Using the spin of an open shell in a 2-RDM bound: 7 electrons in 6 orbitals of the radical C=[C]C(N)N with its H6–C1–C2–C3 dihedral at 65°

The radical C₃H₇N₂ (SMILES C=[C]C(N)N, with its heavy atoms numbered from the left), turned about its C1–C2 bond so that the dihedral H6–C1–C2–C3 is 65° (from 0°). Bond lengths in Å: C1–C2 1.30. We keep 7 electrons in 6 localized ROHF/6-31G orbitals of the doublet, and freeze the other 32. Filled in the mean field: 1 = σ(C1–C2), 2 = sp(N4), 3 = π(C1–C2). Half filled: 4 = p(C2). Empty: 5 = π*(C1–C2), 6 = σ*(C1–C2).

H = Σ h_pq E_pq + ½ Σ (pq|rs)(E_pq E_rs − δ_qr E_ps), where E_pq = a_p†a_q + b_p†b_q, and a and b annihilate up and down electrons. Our bounds are for this finite model, defined by these rounded integrals, with h_pq = h_qp, (pq|rs) = (qp|rs) = (rs|pq) and all others zero. Repulsion integrals under 8 were replaced by their mean field. All energies are in millihartree.
h11 = −3466, h22 = −2069, h33 = −2547, h44 = −2454, h55 = −2322, h66 = −2068, h12 = 4, h13 = −17, h14 = −10, h15 = 36, h16 = 113, h23 = 3, h24 = 81, h34 = −22, h35 = 126, h36 = −29, h45 = −18, h56 = 11
(11|11) = 756, (11|22) = 179, (11|33) = 512, (11|44) = 480, (11|55) = 523, (11|66) = 685, (22|22) = 709, (22|33) = 173, (22|44) = 206, (22|55) = 176, (22|66) = 179, (33|33) = 452, (33|44) = 399, (33|55) = 467, (33|66) = 498, (44|44) = 529, (44|55) = 427, (44|66) = 475, (55|55) = 507, (55|66) = 531, (66|66) = 674
(13|13) = 66, (14|14) = 43, (15|15) = 28, (16|16) = 140, (24|24) = 11, (34|34) = 19, (35|35) = 140, (36|36) = 28, (45|45) = 20, (46|46) = 30, (56|56) = 44
(11|13) = 13, (11|14) = 17, (11|15) = −14, (11|16) = −11, (11|24) = −28, (11|36) = 14, (11|46) = 15, (22|14) = 9, (22|16) = −14, (22|24) = 55, (22|35) = −20, (22|46) = −8, (33|24) = −23, (33|36) = 12, (44|14) = −25, (44|16) = −88, (44|24) = −34, (44|34) = 22, (44|35) = −93, (44|45) = 14, (44|56) = 8, (55|16) = −10, (55|24) = −26, (55|35) = −14, (66|13) = 10, (66|14) = 16, (66|15) = −12, (66|24) = −28, (66|36) = 9, (66|46) = 10
(13|16) = 13, (13|35) = 22, (13|45) = 8, (13|56) = 46, (14|16) = 10, (14|34) = −9, (14|35) = 10, (14|46) = −28, (14|56) = −9, (15|35) = −9, (15|36) = 25, (16|34) = −12, (16|35) = 103, (16|45) = −14, (16|46) = 14, (16|56) = −10, (24|35) = 8, (34|35) = −18, (34|45) = −13, (35|45) = −12, (35|46) = 13, (45|56) = 8

How cheaply can we narrow the window on the energy E of the lowest doublet, and how much comes from its spin alone? The variational 2-RDM (two-electron reduced density matrix) lower bound, or bootstrap, is a semidefinite program. Its unknowns are the one- and two-body moments (expectation values), and it minimizes ⟨H⟩ under conditions that the true state meets. The moments that it finds, the minimizer, need not be those of any state. They can be taken real, and averaged over spin rotations. For an open shell, averaging over rotations makes the program smaller but the bound weaker. We start with the sum rules ⟨N⟩ = 7, ⟨E_pq N⟩ = 7⟨E_pq⟩ and ⟨S²⟩ = ¾, and with ⟨O†O⟩ ≥ 0 for every O that removes two electrons (the P condition), adds two (Q) or moves one (G). Our plan from the start is to take the state with Sz = S in place of the average over rotations. In the first step we compare that with some cheap conditions, and then we set a target for the gap. At each later step we try further conditions, going on to larger ones, up to a limit, if none gains much. We shortlist them by their results, and from that list keep the cheapest that meets the target, or else the cheapest that gains at least half as much as the best.

For orbital 1, say, α1 = a1†a1, β1 = b1†b1, α1′ = 1 − α1, n1 = E11, m1 = 2 − n1, q1 = n1 − 1, S1 is its spin, and z1, s1 and d1 project on zero, single and double occupation. A configuration lists the number of electrons in each orbital. The upper bound comes from a trial state, here the lowest doublet eigenvector, at −11332.024. Its main configurations, with their weights rounded down, are 222100 94.9%, 220120 3.0%, 221110 0.69%, 121111 0.65%, 022102 0.21%, 122101 0.09%. Numbers are computed in floating point unless they are called proved. Proved bounds are rounded outwards. Unproved energies and gains can be off by 1 in their last digit, as we round them so that they add up. Working uses the printed numbers, an expectation value given without working uses the unrounded moments, and a 0 may be a small number rounded.

Step 1. P, Q and G give −11338.394, which leaves a gap of 6.370. We show a few of the moments, rounded, in units of 10⁻⁴. We mostly pick ones that differ a lot from the trial state's, or that a test below depends on.
moment | meaning | trial state | minimizer
d6 | σ*(C1–C2) doubly occupied | 26 | 45
n5 | electrons in π*(C1–C2) | 791 | 902
z1 | σ(C1–C2) empty | 26 | 47
S4·S5 | spin correlation of p(C2) and π*(C1–C2) | −28 | 12
S5·S6 | spin correlation of π*(C1–C2) and σ*(C1–C2) | −31 | −60
E61 | an electron from σ(C1–C2) to σ*(C1–C2) | 39 | 45
E61E53 | electrons from σ(C1–C2) to σ*(C1–C2) and from π(C1–C2) to π*(C1–C2) | −1419 | −1587
Against the trial state, the minimizer changes the terms of H that move no electrons by +7.39. Among the others, it saves most on moving two electrons from σ(C1–C2) and π(C1–C2) to π*(C1–C2) and σ*(C1–C2) (−3.13), then an electron from σ(C1–C2) to σ*(C1–C2) (−2.46), then an electron from π(C1–C2) to π*(C1–C2) (−1.95).

In this step we search separately for inequalities that involve the total spin, and reserve up to two numbered tests for them, even if other kinds of test promise more. To find the other numbered tests, we scan thousands of simple inequalities and equations at the minimizer, and pick a few that it breaks, favouring short ones with a large estimated gain. For contrast, we sometimes add one that it meets.

(1) While σ*(C1–C2) holds one electron, the other orbitals have spin 0 or 1, to make ½ in all. Then S6·S = ½(S² + S6² − (S − S6)²) is ¾ or −¼. So S6·S ≥ −¼ s6.
⟨S6·S⟩ = ⟨¾ s6 + S1·S6 + S2·S6 + S3·S6 + S4·S6 + S5·S6⟩ = ¾(66) + (−35) + 0 + 22 + (−11) + (−60) = −34.5
⟨¼ s6 + S6·S⟩ = ¼(66) + (−34.5) = −18, which is impossible. The trial state gives 25.3. Mixing in 18/43.3 ≈ 42% of the trial state would repair it, so alone it can close at most that much of the gap.

(2) Let T = S1 + S6, the spin of σ(C1–C2) and σ*(C1–C2), and R = S − T. They must couple to spin ½, so T·S = ½(S² + T² − R²) is 0 if T² = 0, and otherwise has these ranges: T² = ¾, −¼ to ¾; T² = 2, −½ to 1. So T² + 3 T·S ≥ 0.
⟨T²⟩ = ⟨¾ s1 + ¾ s6 + 2 S1·S6⟩ = ¾(70) + ¾(66) + 2(−35) = 32
⟨T·R⟩ = ⟨S1·S2 + S1·S3 + S1·S4 + S1·S5 + S2·S6 + S3·S6 + S4·S6 + S5·S6⟩ = 0 + (−52) + (−3) + 21 + 0 + 22 + (−11) + (−60) = −83
With T·S = T² + T·R, ⟨T² + 3 T·S⟩ = ⟨4 T² + 3 T·R⟩ = 4(32) + 3(−83) = −121, which is impossible. The trial state gives 93. So alone it can close at most 121/214 ≈ 57% of the gap.

(3) The spin of σ*(C1–C2) can't pair fully with σ(C1–C2) and π*(C1–C2) at once. They have spin j ≤ 1, and its product with a spin ½ is at least −(j + 1)/2. So S6·(S1 + S5) ≥ −s6.
⟨s6 + S1·S6 + S5·S6⟩ = 66 + (−35) + (−60) = −29, which is impossible. The trial state gives 15.1.

Erdahl's T1 condition is ⟨O†O + OO†⟩ ≥ 0 for any sum O of products of three annihilators. The three-body terms cancel. T2 is like T1, but for products of a creator followed by two annihilators. Braces limit O to some orbitals. Three sets in braces give the orbitals for each of O's three factors. Doublet or quartet limits O to that spin. We can ask that a few orbitals have a positive reduced density matrix, with only the electron numbers and spins that the other orbitals can complete. Its higher moments are new unknowns, shared with any other condition on those orbitals.
A condition's cost is its number of Lagrange multipliers: one for an equation or inequality, and r(r + 1)/2 for each spin block with r rows, which makes 2034 for P, Q and G. Its least eigenvalue is that of its matrix at the current minimizer, in the moments' units, with a row for each distinct product of operators. Its gain is the rise in the bound when we add it and solve again. A density matrix has a row for each allowed state. Higher moments are chosen to make the least eigenvalue as large as possible, even where kept conditions share them.
Instead of averaging over rotations, we can take the member |ψ⟩ of the multiplet with Sz = S. Its up and down moments are then separate unknowns, the sum rules say that N↑ − 4, N↓ − 3 and S₊ = Σ a_p†b_p annihilate it, and each block has one change in Sz instead of one spin.
To search for good orbitals for a type of condition, we estimate the gains of many choices, solve with up to three of the most promising, and list the best. Other candidates may just take the orbitals of a numbered test. In all we solve with 14 conditions, and list 9.
condition | cost | least eigenvalue | gain
(2) alone | 1 | – | 0.207
(1) alone | 1 | – | 0.067
(2) for every choice of orbitals | 15 | – | 0.211
density matrix of {1,5,6} | 104 | −1.4 | 0.740
T1 on {1,3,5,6} | 220 | −30 | 1.917
T1 on {1,3,6}{1,4,6}{1,5,6} | 461 | −61 | 3.236
quartet T2 on {1,3,4,5,6}†{1,5,6}{3,5,6} | 465 | −27 | 2.342
T2 on {3,5,6}†{1,3,5}{4,5,6} | 1626 | −178 | 3.129
P, Q and G for Sz = S | 5772 | – | 4.751
Taking Sz = S gains most in this table, but we put a low cap on the others' cost. Adding all of T1 instead would gain 5.345 at a cost of 2695. As planned, we take Sz = S from now on, and the gap falls to 1.619. We set a target of 0.1.

Step 2. The unit is now 10⁻⁵.
moment | meaning | trial state | minimizer
α4 − β4 | spin density of p(C2) | 98711 | 98596
α5 − β5 | spin density of π*(C1–C2) | 663 | 779
S3·S5 | spin correlation of π(C1–C2) and π*(C1–C2) | −209 | −97
E61² | a pair from σ(C1–C2) to σ*(C1–C2) | −9665 | −10859
E41E64 | electrons from σ(C1–C2) to p(C2) and from p(C2) to σ*(C1–C2) | 4129 | 4811

(4) In a doublet, the spins of π*(C1–C2) and σ*(C1–C2) are correlated equally along every axis, since 3 S5z S6z − S5·S6 has spin 2, which can't couple ½ to ½.
⟨3 S5z S6z − S5·S6⟩ = ⟨½ α5α6 − ½ β5α6 − ½ α5β6 + a5†b6†b5a6 + ½ β5β6⟩ = ½(175) − ½(331) − ½(458) + 213 + ½(73) = −57.5, which is impossible.

(5) This tests the amplitude for moving an electron from σ(C1–C2) to σ*(C1–C2) with the T1 operators u = b1a4b6 and v = a1b1b4, writing (u,v) for ⟨u†v + vu†⟩.
(u,u) = ⟨β1α4β6 + β1′α4′β6′⟩ = ⟨β1′ − β1′α4 − β1′β6 + α4β6⟩ = 751 − 617 − 651 + 567 = 50
(v,v) = ⟨α1β1β4 + α1′β1′β4′⟩ = ⟨β4 + α1′β1′ − α1′β4 − β1′β4⟩ = 704 + 350 − 94 − 137 = 823
(u,v) = ⟨−a4†b6†b4a1⟩ = −351
For O = 3u + v, (O,O) = 9(50) + 823 + 6(−351) = −833, which is impossible. The trial state gives 353.

(6) X = m1 − n6, or 2 less the electrons in σ(C1–C2) and σ*(C1–C2), takes integer values, so X² ≥ X.
⟨X⟩ = ⟨m1 − n6⟩ = 1429 − 1400 = 29
⟨X²⟩ = ⟨α1′ + β1′ + α6 + β6 + 2 α1′β1′ − 2 α1′α6 − 2 β1′α6 − 2 α1′β6 − 2 β1′β6 + 2 α6β6⟩ = 679 + 751 + 705 + 694 + 2(350) − 2(616) − 2(445) − 2(377) − 2(651) + 2(361) = 73
⟨½X(X − 1)⟩ = ½(73) − ½(29) = 22, so it holds. The trial state gives 82.

T2′ extends T2 by letting each of its two squares add its own single annihilators, on any of the same orbitals, to O. Spin-resolved P, Q and G count only the part of O|ψ⟩ whose spin equals its Sz = M ≥ 0. With O′ = [S₊, O] and O″ = [S₊, O′], its squared norm is ⟨O†O⟩ − ⟨O′†O′⟩/(2M + 2) + ⟨O″†O″⟩/(2(2M + 2)(2M + 3)). The quadrupole sum rules say that all two-body operators of spin 2 have zero expectation in a doublet.
We solve with 15 conditions, and list 11.
condition | cost | least eigenvalue | gain
(6) alone | 1 | – | 0.000
(5) with any coefficients | 3 | −85 | 0.061
T1 on {1,4,6} | 92 | −108 | 0.162
quadrupole sum rules | 120 | – | 0.091
density matrix of {1,4,6} | 218 | – | 0.308
T2′ on {3,4}†{1,6}{1,6} | 348 | −109 | 0.221
spin-resolved Q | 786 | −54 | 0.043
spin-resolved P | 786 | −31 | 0.036
density matrices of {1,3,6}, {1,4,6}, {1,5,6} and {3,5,6} | 872 | – | 0.564
T1 on {1,5}{1,4,5}{3,4,5,6} | 1048 | −128 | 0.460
spin-resolved G | 3294 | −132 | 0.220
We keep the density matrix of {1,4,6}, and the gap falls to 1.311.

Step 3. The unit is now 10⁻⁴.
moment | meaning | trial state | minimizer
n5 | electrons in π*(C1–C2) | 791 | 826
m3n5 | holes in π(C1–C2) times electrons in π*(C1–C2) | 1414 | 1488
α4 − β4 | spin density of p(C2) | 9871 | 9864
α5 − β5 | spin density of π*(C1–C2) | 66 | 73
E61² | a pair from σ(C1–C2) to σ*(C1–C2) | −966 | −1055

(7) This tests the amplitude for moving two electrons from π(C1–C2) and π*(C1–C2) to σ(C1–C2) and σ*(C1–C2) with the T1 operators u = a1a6b6, v = a3a5b6, w = b3a5a6 and x = a3b5a6.
(u,u) = ⟨α1α6β6 + α1′α6′β6′⟩ = ⟨α1′ − α1′α6 − α1′β6 + α6β6⟩ = 2
(v,v) = ⟨α3α5β6 + α3′α5′β6′⟩ = ⟨α3′ − α3′α5 − α3′β6 + α5β6⟩ = 10
(w,w) = ⟨β3α5α6 + β3′α5′α6′⟩ = ⟨β3′ − β3′α5 − β3′α6 + α5α6⟩ = 20
(x,x) = ⟨α3β5α6 + α3′β5′α6′⟩ = ⟨α3′ − α3′β5 − α3′α6 + β5α6⟩ = 72
(u,v) = ⟨a1†a6†a5a3⟩ = −4
(u,w) = ⟨a1†b6†b3a5⟩ = −8
(u,x) = ⟨−a1†b6†b5a3⟩ = 12
(v,w) = ⟨−a3†b6†b3a6⟩ = 13
(v,x) = ⟨−a5†b6†b5a6⟩ = −24
(w,x) = ⟨−a3†b5†b3a5⟩ = −8
For O = 3u − 3v + 2w − x, (O,O) = 9(2) + 9(10) + 4(20) + 72 − 18(−4) + 12(−8) − 6(12) − 12(13) + 6(−24) − 4(−8) = −104, which is impossible. The trial state gives 55. So alone it can close at most 104/159 ≈ 65% of the gap.

(8) In a doublet, the spins of π(C1–C2) and π*(C1–C2) are correlated equally along every axis, since 3 S3z S5z − S3·S5 has spin 2, which can't couple ½ to ½.
⟨3 S3z S5z − S3·S5⟩ = ⟨−½ α3′α5 + ½ β3′α5 + ½ α3′β5 + a3†b5†b3a5 − ½ β3′β5⟩ = −½(385) + ½(398) + ½(333) + 8 − ½(371) = −4.5, which is impossible.

We solve with 15 conditions, and list 11.
condition | cost | least eigenvalue | gain
(7) alone | 1 | – | 0.018
(7) with any coefficients | 10 | −4.3 | 0.021
quadrupole sum rules | 120 | – | 0.080
density matrix of {1,3,6} | 218 | – | 0.169
T1 on {6}{1,3,6}{4,5,6} | 292 | −6.0 | 0.153
T2′ on {1,6}†{3,5}{3,5} | 348 | −4.4 | 0.009
T1 on {1,3,5,6} | 620 | −15 | 0.449
spin-resolved Q | 786 | −2.7 | 0.035
spin-resolved P | 786 | −1.9 | 0.026
density matrices of {1,3,6}, {1,5,6}, {3,4,6} and {3,5,6} | 872 | – | 0.284
spin-resolved G | 3294 | −6.8 | 0.085
We keep T1 on {1,3,5,6}, and the gap falls to 0.862.

Step 4. The unit is now 10⁻⁵.
moment | meaning | trial state | minimizer
s4 | p(C2) singly occupied | 99769 | 99678
m1n6 | holes in σ(C1–C2) times electrons in σ*(C1–C2) | 1747 | 1869
α4 − β4 | spin density of p(C2) | 98711 | 98575
α5 − β5 | spin density of π*(C1–C2) | 663 | 731
E61E53 | electrons from σ(C1–C2) to σ*(C1–C2) and from π(C1–C2) to π*(C1–C2) | −14190 | −14547
Against the trial state, the minimizer changes the terms of H that move no electrons by +1.64. Among the others, it saves most on moving two electrons from σ(C1–C2) and π(C1–C2) to π*(C1–C2) and σ*(C1–C2) (−0.73), then a pair from σ(C1–C2) to σ*(C1–C2) (−0.58), then a pair from π(C1–C2) to π*(C1–C2) (−0.54).

(9) This tests the amplitude for moving an electron from σ(C1–C2) to p(C2) with the T1 operators u = a1b1a6, v = b1a4a6, w = a1a3b5 and x = a1b3a5.
(u,u) = ⟨α1β1α6 + α1′β1′α6′⟩ = ⟨α6 + α1′β1′ − α1′α6 − β1′α6⟩ = 32
(v,v) = ⟨β1α4α6 + β1′α4′α6′⟩ = ⟨β1′ − β1′α4 − β1′α6 + α4α6⟩ = 298
(w,w) = ⟨α1α3β5 + α1′α3′β5′⟩ = ⟨β5 + α1′α3′ − α1′β5 − α3′β5⟩ = 286
(x,x) = ⟨α1β3α5 + α1′β3′α5′⟩ = ⟨α5 + α1′β3′ − α1′α5 − β3′α5⟩ = 658
(u,v) = ⟨a4†a1β1′ − a4†a1α6⟩ = 89
(u,w) = ⟨−a6†b1†b5a3⟩ = 56
(u,x) = ⟨a6†b1†b3a5⟩ = −103
(v,w) = 0
(v,x) = 0
(w,x) = ⟨−a3†b5†b3a5⟩ = −121
For O = 8u − 2v − w + x, (O,O) = 64(32) + 4(298) + 286 + 658 − 32(89) − 16(56) + 16(−103) + 4(0) − 4(0) − 2(−121) = −966, which is impossible. The trial state gives 617. So alone it can close at most 966/1583 ≈ 61% of the gap.

We solve with 18 conditions, and list 12. From a long list like this one we also drop some at random, but never the best of all.
condition | cost | least eigenvalue | gain
(9) alone | 1 | – | 0.026
(9) with any coefficients | 10 | −15 | 0.026
quadrupole sum rules | 120 | – | 0.059
density matrix of {1,3,6} | 218 | – | 0.096
T1 on {1,3,4,6} | 620 | −23 | 0.061
spin-resolved Q | 786 | −15 | 0.012
spin-resolved P | 786 | −14 | 0.010
density matrices of {1,3,6}, {1,4,5}, {1,5,6} and {3,4,5} | 872 | – | 0.149
density matrices of {1,3,6}, {1,5,6}, {3,4,6} and {3,5,6} | 872 | – | 0.141
T1 on {1,3,4,5,6} | 2660 | −90 | 0.461
T2′ on {1,4,5,6}†{3,5}{3,4,5} | 3126 | −56 | 0.043
spin-resolved G | 3294 | −46 | 0.065
We keep T1 on {1,3,4,5,6}, and the gap falls to 0.401.

Step 5.
moment | meaning | trial state | minimizer
m2 | holes in sp(N4) | 11 | 40
q4 | excess electrons in p(C2) | 7 | 28
α2 − β2 | spin density of sp(N4) | 11 | 40
α4 − β4 | spin density of p(C2) | 98711 | 98671
E61E53 | electrons from σ(C1–C2) to σ*(C1–C2) and from π(C1–C2) to π*(C1–C2) | −14190 | −14638

(10) In a doublet, the spins of sp(N4) and p(C2) are correlated equally along every axis, since 3 S2z S4z − S2·S4 has spin 2, which can't couple ½ to ½.
⟨3 S2z S4z − S2·S4⟩ = ⟨−½ α2′α4 + ½ β2′α4 + ½ α2′β4 + a2†b4†b2a4 − ½ β2′β4⟩ = −½(0) + ½(30) + ½(0) + 0 − ½(40) = −5, which is impossible.

We solve with 12 conditions, and list 10.
condition | cost | least eigenvalue | gain
quadrupole sum rules | 120 | – | 0.023
density matrix of {1,2,4} | 218 | – | 0.000
spin-resolved P | 786 | −1.3 | 0.001
spin-resolved Q | 786 | −2.4 | 0.003
density matrices of {1,2,3}, {1,2,4}, {1,2,5} and {1,2,6} | 872 | – | 0.000
T1 on {1,2,3,4,5} | 2660 | −8.9 | 0.009
spin-resolved G | 3294 | −13 | 0.013
T2′ on {1,3,5,6}†{5,6}{1,3,5,6} | 6272 | −0.90 | 0.000
all of T1 | 8610 | −16 | 0.039
T2′ on {1,2,3,4,5,6}†{3,4,5}{3,5,6} | 18888 | −76 | 0.134
We keep T2′ on {1,2,3,4,5,6}†{3,4,5}{3,5,6}, and the gap falls to 0.267.

Step 6.
moment | meaning | trial state | minimizer
n6 | electrons in σ*(C1–C2) | 1315 | 1348
α4 − β4 | spin density of p(C2) | 98711 | 98687
α5 − β5 | spin density of π*(C1–C2) | 663 | 680
S1·S6 | spin correlation of σ(C1–C2) and σ*(C1–C2) | −337 | −351
E61E53 | electrons from σ(C1–C2) to σ*(C1–C2) and from π(C1–C2) to π*(C1–C2) | −14190 | −14476

(11) In a doublet, the spins of π(C1–C2) and p(C2) are correlated equally along every axis, since S3·S4 − 3 S3z S4z has spin 2, which can't couple ½ to ½.
⟨S3·S4 − 3 S3z S4z⟩ = ⟨½ α3′α4 − ½ β3′α4 − ½ α3′β4 − a3†b4†b3a4 + ½ β3′β4⟩ = ½(3710) − ½(3643) − ½(101) − 277 + ½(580) = −4, which is impossible.

We solve with 11 conditions, and list 9.
condition | cost | least eigenvalue | gain
quadrupole sum rules | 120 | – | 0.029
density matrix of {1,2,4} | 218 | – | 0.000
spin-resolved Q | 786 | −3.1 | 0.001
spin-resolved P | 786 | −0.18 | 0.000
T1 on {1,2,3,4,6} | 2660 | −7.3 | 0.003
spin-resolved G | 3294 | −7.4 | 0.007
all of T1 | 8610 | −10 | 0.017
T2′ on {1,3,5,6}†{1,3,6}{1,3,4,5,6} | 18362 | −9.7 | 0.044
T2 on {1,2,3,4,5,6}†{1,3,4,5,6}{1,3,4,5,6} | 47970 | −28 | 0.201
We keep T2 on {1,2,3,4,5,6}†{1,3,4,5,6}{1,3,4,5,6}, and the gap falls to 0.066.

That meets the target. All three spin-resolved conditions and the quadrupole sum rules, in place of our additions, would leave 1.298. Leaving out each addition in turn would lose 0.000, 0.000, 0.004, 0.000 and 0.201. So T2′ on {1,2,3,4,5,6}†{3,4,5}{3,5,6}, the costliest that the target can spare, could now be dropped, which would save 18888 and leave a gap of 0.066. For comparison, P, Q and G for Sz = S would leave 0.362 with all of T1 at a cost of 8610, or 0.017 with all of T2′ at a cost of 109632.

For the conditions that we kept, the Lagrange multipliers write H as a constant plus terms with nonnegative expectation values (a sum-of-squares certificate, too long to print). Rounding them and the trial state, checking in exact arithmetic and rounding the result outwards proves −11332.090 ≤ E ≤ −11332.023.
Evaluating the certificate in the trial state shows where the remaining gap is, rounded so as to add up: 0.001 in Q, 0.026 in G, 0.002 in T1 on {1,3,4,5,6} and 0.037 in T2 on {1,2,3,4,5,6}†{1,3,4,5,6}{1,3,4,5,6}. The other conditions have under 0.001 each.